Six particles with a power-law potential: the lowest level of each permutation symmetry

Six particles of equal mass move in the three-dimensional continuum at zero total momentum, with H = Σpᵢ²/2m + Σv(rᵢⱼ) over 15 pairs and v(r) = √r. Units are ħ = m = 1. Functions of their positions are sorted by Young diagrams, from the symmetric [6] to the antisymmetric [1,1,1,1,1,1]. Bound the bottom E of the spectrum for each diagram. Which orderings follow?

Bounds and ranges are rounded outwards (lower ends down, upper ends up). Gaps come from the printed numbers.

Pairs. At zero total momentum H is the sum over pairs of ap² + v with a = 2/6 (Hall–Post), so an even pair is above that operator's lowest even level, and an odd pair above its lowest odd one. These are at least 1.471 and 1.846. On average, even pairs outnumber odd ones by the diagram's content, Σ(column − row).
Stars. H is also half the sum, over each choice of a central particle, of the others moving independently around it in ap² + v with a = 1/5 (Lévy-Leblond). They must fill its levels as if each column of the diagram were one kind of fermion. Let Fₙ be the sum of the lowest n states; labels such as 1p count the levels within a partial wave. A column of length n then contributes [(6 − n)Fₙ + nFₙ₋₁]/2. The lowest states are at or above 1.328 (1s), 1.667 (1p ×3) and 1.848 (2s).
diagram | content | even, odd pairs | pairs: E ≥
[6] | 15 | 15, 0 | 22.06
[5,1] | 9 | 12, 3 | 23.19
[4,2] | 5 | 10, 5 | 23.94
[4,1,1] | 3 | 9, 6 | 24.31
[3,3] | 3 | 9, 6 | 24.31
[3,2,1] | 0 | 7.5, 7.5 | 24.87
[3,1,1,1] | −3 | 6, 9 | 25.44
[2,2,2] | −3 | 6, 9 | 25.44
[2,2,1,1] | −5 | 5, 10 | 25.81
[2,1,1,1,1] | −9 | 3, 12 | 26.56
[1,1,1,1,1,1] | −15 | 0, 15 | 27.69
Stars beat pairs for none of these; for [1,1,1,1,1,1] they give 3 F₅ ≥ 24.53.

Upper bounds come from one determinant for each column, a product that has exactly that symmetry because the columns fill nested sets of oscillator orbitals, the lowest being exp(−r²/2s), filled in the order x, y, z, xx, xy, xz, yy, …. With Q quanta, their internal kinetic energy is (Q + 7.5)/2s, and their potential energy is a sum of Talmi integrals Iₖ, the means of v in the densities r²ᵏ exp(−r²/2s). As v is concave in r², any tangent α + λr² lies above it, and that solvable problem bounds E from the same side (envelope theory). The gap to the best lower bound is relative to the trial state's kinetic energy.
diagram | Q | ⟨V⟩ | s | E ≤ | envelope: E ≤ | gap
[6] | 0 | 15I₀ | 0.846 | 22.18 | 23.36 | 2.7%
[5,1] | 1 | 12I₀ + 3I₁ | 0.91 | 23.35 | 24.56 | 3.4%
[4,2] | 2 | (39/4)I₀ + (9/2)I₁ + (3/4)I₂ | 0.972 | 24.44 | 25.68 | 10%
[4,1,1] | 2 | 9I₀ + 6I₁ | 0.97 | 24.48 | 25.68 | 3.5%
[3,3] | 3 | (33/4)I₀ + (9/2)I₁ + (9/4)I₂ | 1.03 | 25.46 | 26.73 | 23%
[3,2,1] | 3 | 7I₀ + 7I₁ + I₂ | 1.03 | 25.54 | 26.73 | 13%
[3,1,1,1] | 3 | 6I₀ + 9I₁ | 1.03 | 25.60 | 26.73 | 3.1%
[2,2,2] | 4 | 5I₀ + 8I₁ + 2I₂ | 1.08 | 26.58 | 27.72 | 21%
[2,2,1,1] | 4 | (17/4)I₀ + (19/2)I₁ + (5/4)I₂ | 1.08 | 26.62 | 27.72 | 15%
[2,1,1,1,1] | 5 | (23/8)I₀ + (95/8)I₁ − (19/8)I₂ + (21/8)I₃ | 1.14 | 27.52 | 28.66 | 18%
[1,1,1,1,1,1] | 7 | (29/2)I₁ − 5I₂ + (11/2)I₃ | 1.23 | 29.36 | 30.41 | 28%

What follows. The bounds order 43 of the 55 pairs of diagrams, through chains of these steps: [6] is below [5,1]; [5,1] is below [4,2], [4,1,1] and [3,3]; [4,2] and [4,1,1] are below [3,2,1], [3,1,1,1] and [2,2,2]; [3,3], [3,2,1] and [3,1,1,1] are below [2,2,1,1] and [2,1,1,1,1]; [2,2,2], [2,2,1,1] and [2,1,1,1,1] are below [1,1,1,1,1,1]. The step from [6] to [5,1] costs between 1.01 and 1.29.